A massless particle in a well behind a barrier: local-energy bounds for a nonlocal operator

In the continuum in three dimensions (ħ = c = 1), H = |p| + V(r), where |p| = √(−∇²) and V = 3(r − 3)e^(−r). Bound the lowest level E for ℓ = 0 and ℓ = 1. Gaps are relative to the binding energy.

Bounds are rounded outwards (lower ones down, upper ones up). Gaps come from the printed numbers.

Dividing out r^ℓ turns each sector into the radial problem in D = 3 + 2ℓ dimensions. The kernel of |p| is negative off the diagonal, so Barta's inequality survives: E ≥ inf L, with L = V + (|p|ψ)/ψ, for any positive ψ. Take ψ = z^h Q(z), with z = a²/(a² + r²), h = (D + 1)/2 and a polynomial Q. Since z^h is the Poisson kernel, |p| acts on it by a derivative in a, and further derivatives give |p|z^(h+j) = z^h Tⱼ(z)/a, with T₀ = 2hz − 1 and Tⱼ₊₁ = Tⱼ + [Tⱼ/2 − (1 − z)(hTⱼ + zTⱼ′)]/(h + j). For each number of terms, a is chosen anew and linear programs choose Q, which is rounded to integers, and interval arithmetic proves each infimum. The tables show L at a few radii, the Ritz upper bound from the same functions, and the gap between the two bounds.

For ℓ = 0, D = 3, and the recursion starts with T₀ = −1 + 4z, T₁ = −1/4 − 2z + 6z², T₂ = −1/8 − z/2 − 3z² + 8z³ and T₃ = −5/64 − z/4 − 3z²/4 − 4z³ + 10z⁴.
- a = 0.5 and Q = 1 give L = V + (−2 + 8z) ≥ −3, tightest at r = 0. This ψ has ⟨|p|⟩ = 3 and ⟨V⟩ ≈ −5.3161.
- a = 0.5 and Q = 6 + z give L = V + (−25 + 88z + 24z²)/(2Q) ≥ −2.85, tightest at r ≈ 0.75.
- a = 0.4 and Q = 3 − 4z + 2z² give L = V + (−45 + 380z − 600z² + 320z³)/(8Q) ≥ −2.444, tightest at r ≈ 0.77.
- a = 0.4 and Q = 79 − 121z + 85z² − 18z³ give L = V + (−9275 + 83200z − 154800z² + 120320z³ − 28800z⁴)/(64Q) ≥ −2.413, tightest at r ≈ 0.29 and 0.72.
- a = 0.4 and Q = 233 − 281z − 195z² + 940z³ − 980z⁴ + 354z⁵ give L ≥ −2.365, tightest at r ≈ 0.18, 0.37 and 0.73.
terms | L(0.08) | L(0.25) | L(0.5) | L(1) | L(2.5) | lower | upper | gap | lower bound's time
1 | −2.29 | −2.03 | −2.55 | −2.61 | −1.82 | −3 | −2.316 | 29% | 10 ms
2 | −2.09 | −1.96 | −2.63 | −2.73 | −1.91 | −2.85 | −2.334 | 22% | 0.1 s
3 | −1.839 | −2.432 | −2.331 | −2.366 | −1.669 | −2.444 | −2.336 | 4.6% | 0.2 s
4 | −1.927 | −2.394 | −2.365 | −2.315 | −1.622 | −2.413 | −2.3360 | 3.3% | 0.2 s
6 | −2.139 | −2.350 | −2.350 | −2.289 | −1.640 | −2.365 | −2.3370 | 1.2% | 0.3 s
With up to eight terms Ritz reaches −2.3374, which leaves a gap of 1.2% of the binding energy, itself about 2.34.

For ℓ = 1, D = 5, and the recursion starts with T₀ = −1 + 6z, T₁ = −1/6 − 2z + 8z², T₂ = −1/16 − 3z/8 − 3z² + 10z³ and T₃ = −1/32 − 3z/20 − 3z²/5 − 4z³ + 12z⁴.
- a = 0.6 and Q = 1 give L = V + (−5 + 30z)/3 ≥ −1.7, tightest at r = ∞. This ψ has ⟨|p|⟩ = 25/6 and ⟨V⟩ ≈ −4.5037.
- a = 0.8 and Q = 9 − 19z + 15z² give L = V + (−1625 + 20730z − 47280z² + 36000z³)/(192Q) ≥ −0.97, tightest at r ≈ 0.61 and ∞.
- a = 1 and Q = 13 − 37z − 15z² + 271z³ − 422z⁴ + 206z⁵ give L ≥ −0.7, tightest at r ≈ 0, 0.53, 1.1 and ∞.
- With two or four terms the search removed under 15% of the error, so no bound is listed.
terms | L(0.12) | L(0.4) | L(0.8) | L(1.5) | L(4) | lower | upper | gap | lower bound's time
1 | 0.29 | 0.03 | −1.03 | −1.29 | −1.39 | −1.7 | −0.337 | 274% | 5 ms
3 | 0.100 | −0.431 | −0.690 | −0.026 | −0.508 | −0.97 | −0.4956 | 95% | 0.1 s
6 | 0.210 | −0.462 | −0.548 | −0.260 | −0.142 | −0.7 | −0.4959 | 41% | 0.3 s
With up to eight terms Ritz reaches −0.4960, which leaves a gap of 41% of the binding energy, itself about 0.497.

The step from ℓ = 0 to ℓ = 1 is between 1.63 and 1.87.